One qubit and one mode with transverse coupling

With Pauli matrices X, Y, Z and an untruncated oscillator a, in units of a's quantum,
H = 0.5Z + a†a + 0.6X(a + a†).
Bound the ground energy E from below, by sums of squares and by constraints on the ground state's moments.

Bounds are rounded outwards (lower ones down, upper ones up). Gaps and percentages come from the printed numbers, unless stated otherwise.

H is real and commutes with Z(−1)^(a†a). A Ritz state with up to 8 quanta gives E ≤ −0.69761529, which is S ≈ 0.198 below the uncoupled level at −0.500. Dropping the square A†A with A = 0.6X + a leaves −0.36 + 0.5Z, so E ≥ −0.8600, a gap of 0.82 S.

Any other squares A†A may be dropped too, if what remains acts on the qubit alone. Letting A combine a, a† and qubit operators of the same symmetry gives −0.7164, closing 88% of that gap. Further terms in A, the best pair first:
Za and Za†: −0.6995, 99% closed.

Rounded, such a certificate is H = R + Σ Qᵢⱼvᵢ†vⱼ, with Q positive semidefinite and given by its lower triangle:
v = (X, iY, a, a†, Za, Za†),
Q = [0.329; −0.271, 0.329; 0.235, −0.065, 0.479; 0.065, −0.065, 0, 0.021; −0.065, 0.235, 0.021, 0, 0.479; −0.065, 0.065, 0, −0.021, 0, 0.021].
Expanding reproduces H's terms with oscillators, here up to adjoints:
Xa: 0.235 + 0.065 + 0.235 + 0.065 = 0.6
a†a: 0.479 + 0.021 + 0.479 + 0.021 = 1
iYa: 0.065 − 0.065 + 0.065 − 0.065 = 0
Za†a: 2·0.021 − 2·0.021 = 0
What remains is R = −0.7, so E ≥ −0.7. This short version closes 99% of the first gap.

Allowing every A that is linear in the oscillator is the same as minimizing ⟨H⟩ over moments of degree 2 with all ⟨A†A⟩ ≥ 0, and gives −0.6995. An eigenstate also has ⟨[H, O]⟩ = 0, which that optimum violates. For example, with shares from unrounded bounds:
[H, Xa] = −0.6 − Xa + iYa has the mean 0.011. Imposed alone, it closes 4.5% of what is left.
[H, iYa] = −0.6Z + Xa − iYa − 1.2(Za² + Za†a) has the mean 0.011. Imposed alone, it closes 1.2% of what is left.
A ground state has ⟨O†[H, O]⟩ ≥ 0 as well, since O cannot lower its energy. One case limits the fourth moment:
O = a²: ⟨1.2Xa†²a + 2a†²a²⟩ ≤ 0.

In the table O runs over the products whose commutator fits the degree, and ⟨Oᵢ†[H, Oⱼ]⟩ is a positive matrix.
constraints | moments | lower bound | gap/S | time
degree 2: squares | 7 | −0.6995 | 0.0095 | 8 ms
and [H, O] | 7 | −0.6989 | 0.0065 | 10 ms
and O†[H, O] | 7 | −0.6989 | 0.0065 | 10 ms
degree 4: squares alone | 17 | −0.6995 | 0.0095 | 20 ms
and O†[H, O] for O = a² | 17 | −0.697627 | 5.9e-5 | 10 ms
and [H, O] | 17 | −0.6976238 | 4.3e-5 | 20 ms
and O†[H, O] | 17 | −0.69761530 | 5.1e-8 | 30 ms
Squares of degree 4 alone gain nothing, as their quartic terms cannot cancel. The solver's residuals are bounded with the ground state's ‖aᵏψ‖ ≤ 0.6ᵏ, which follows from taking those powers for O. Maximizing ⟨H⟩ under the last row's constraints gives E ≤ −0.6976152 with no trial state.

With ⟨H⟩ held below the Ritz bound, the sixth row encloses these moments of the equal mixture of ground states:
moment | first row's optimum (uncertified) | proved
⟨Z⟩ | −0.802 | [−0.8055, −0.8054]
⟨Xa⟩ | −0.370 | [−0.3610, −0.3609]
⟨a²⟩ | 0.222 | [0.2165, 0.2166]
⟨a†a⟩ | 0.146 | [0.1382, 0.1383]